Ranking 5 shapes of H₅⁴⁺

Shape I: Sites 1–5 are fixed at (0,0,1), (0,0,3), (1,1,0), (1,1,2) and (1,1,4), in units of 1.8/√3.
Shape II: Sites 1–5 are fixed at (0,1,0), (1,0,0), (1,2,0), (2,0,1) and (3,1,1), in units of 1.8/√2.
Shape III: Sites 1–5 are fixed at (0,1,1), (1,0,2), (1,2,0), (2,3,1) and (3,2,2), in units of 1.8/√3.
Shape IV: Sites 1–5 are fixed at (0,0,1), (0,2,1), (1,1,0), (1,1,2) and (2,2,1), in units of 1.8/√3.
Shape V: Sites 1–5 are fixed at (0,0,0), (1,0,1), (2,0,0), (2,1,1) and (3,2,1), in units of 1.8/√2.
Each site holds a proton. An electron in ℝ³ has H = −½Δ − Σ Zᵢ/rᵢ in atomic units, Zᵢ being the 5 charges and rᵢ its distances to them. How do I, II, III, IV and V rank by the ground energy E, and by E + U with the nuclear repulsion U?

Bounds are rounded outwards (lower ones down, upper ones up). Differences and the percentage come from the printed bounds.

First, each one's point group, its repulsion, and the upper bound from an atomic orbital exp(−Zᵢrᵢ) on the best site:
I (C₂v): U = 4/1.8 + 3/√4.32 + 2/√11.88 + 1/√17.28 is in [4.486419, 4.486420]. Site 4 feels the potential 2/1.8 + 2/2.08 ≈ 2.07, and gives E ≤ −2.44.
II (C₁): U = 4/1.8 + 1/√6.48 + 4/√9.72 + 1/√16.2 is in [4.146511, 4.146512]. Site 2 feels the potential 2/1.8 + 1/2.55 + 1/3.12 ≈ 1.82, and gives E ≤ −2.22.
III (Cs): U = 4/1.8 + 4/√8.64 + 2/√11.88 is in [4.163308, 4.163309]. Site 3 feels the potential 2/1.8 + 2/2.94 ≈ 1.79, and gives E ≤ −2.19.
IV (C₂v): U = 6/1.8 + 3/√4.32 + 1/√8.64 is in [5.116915, 5.116916]. Site 3 feels the potential 3/1.8 + 1/2.08 ≈ 2.15, and gives E ≤ −2.49.
V (C₁): U = 5/1.8 + 1/√6.48 + 2/√9.72 + 1/3.6 + 1/√22.68 is in [4.299873, 4.299874]. Site 4 feels the potential 3/1.8 + 1/3.12 ≈ 1.99, and gives E ≤ −2.35.

By Lieb's monotonicity theorem, E can't fall if none of the 10 distances shrinks.
E(IV) ≤ E(I): sending IV's sites 1–5 to I's 3, 4, 1, 2, 5 stretches R₁₄ from 1.8 to 3.45, R₁₅ from 2.94 to 4.16 and R₃₅ from 1.8 to 3.45.
E(IV) ≤ E(II): sending IV's sites 1–5 to II's 2, 3, 1, 4, 5 stretches R₁₂ from 2.08 to 2.55, R₁₅ from 2.94 to 3.12, R₂₄ from 1.8 to 3.12, R₂₅ from 2.08 to 3.12, R₃₄ from 2.08 to 3.12 and R₃₅ from 1.8 to 4.02.
E(IV) ≤ E(III): sending IV's sites 1–5 to III's 2, 3, 1, 4, 5 stretches R₁₂ from 2.08 to 2.94, R₁₄ from 1.8 to 3.45, R₂₅ from 2.08 to 2.94, R₃₄ from 2.08 to 2.94 and R₃₅ from 1.8 to 3.45.

Write E = −k²/2. Relative to −½Δ + k²/2, each k/rᵢ has the eigenvalue 1/n on the nth shell of Sturmians (hydrogen orbitals with exponent k) about its site. Raising these to 1/(N+1) past shell N can only strengthen the attraction, and dropping them only weaken it, so finite matrices enclose E (Birman–Schwinger). The table has these enclosures, and how many of the 10 pairs they order.
N | I | II | III | IV | V | by E | by E+U | time
2 | [−3.12, −1.89] | [−3.02, −1.70] | [−3.02, −1.70] | [−3.25, −2.21] | [−3.10, −1.83] | 0 | 0 | 0.1 s
4 | [−2.75, −2.59] | [−2.56, −2.37] | [−2.56, −2.39] | [−3.026, −2.967] | [−2.70, −2.49] | 6 | 4 | 0.2 s
6 | [−2.720, −2.689] | [−2.521, −2.484] | [−2.524, −2.489] | [−3.010, −2.989] | [−2.665, −2.627] | 9 | 7 | 0.4 s
9 | [−2.7122, −2.7027] | [−2.513, −2.501] | [−2.516, −2.504] | [−3.0045, −2.9978] | [−2.657, −2.645] | 9 | 8 | 3.5 s

N = 9 leaves open II/III in E, and II/V, III/V in E + U. The ground state is invariant under its point group, and the same shells give a floor ρ under the second invariant level. So an invariant Gaussian trial function with variance σ² has Temple's E ≥ ⟨H⟩ − σ²/(ρ − ⟨H⟩).
II: 565 functions (16 s) give E ≤ ⟨H⟩ ≤ −2.508124 and σ² ≤ 6.10×10⁻⁵; with ρ = −2.14, E(II) ≥ −2.508124 − 6.10×10⁻⁵/0.368124 ≥ −2.50829.
III: 308 functions (12 s) give E ≤ ⟨H⟩ ≤ −2.511141 and σ² ≤ 6.55×10⁻⁵; with ρ = −1.96, E(III) ≥ −2.511141 − 6.55×10⁻⁵/0.551141 ≥ −2.51126.
V: 565 functions (20 s) give E ≤ ⟨H⟩ ≤ −2.6521728 and σ² ≤ 4.54×10⁻⁵; with ρ = −2.13, E(V) ≥ −2.6521728 − 4.54×10⁻⁵/0.5221728 ≥ −2.652260.

With the best bounds above, the differences in E are I − IV in [0.285, 0.302], V − I in [0.0504, 0.0601], III − V in [0.14091, 0.14112] and II − III in [0.00285, 0.00314]. So IV < I < V < III < II. The widest enclosure is 1.9% of the least difference between IV and II, 0.48951. The single orbitals wrongly put II below III. The differences in E + U are V − II in [0.00922, 0.00949], III − V in [0.00434, 0.00456], I − III in [0.1220, 0.1317] and IV − I in [0.328, 0.345]. So II < V < III < I < IV. V beats III although its nuclei repel more.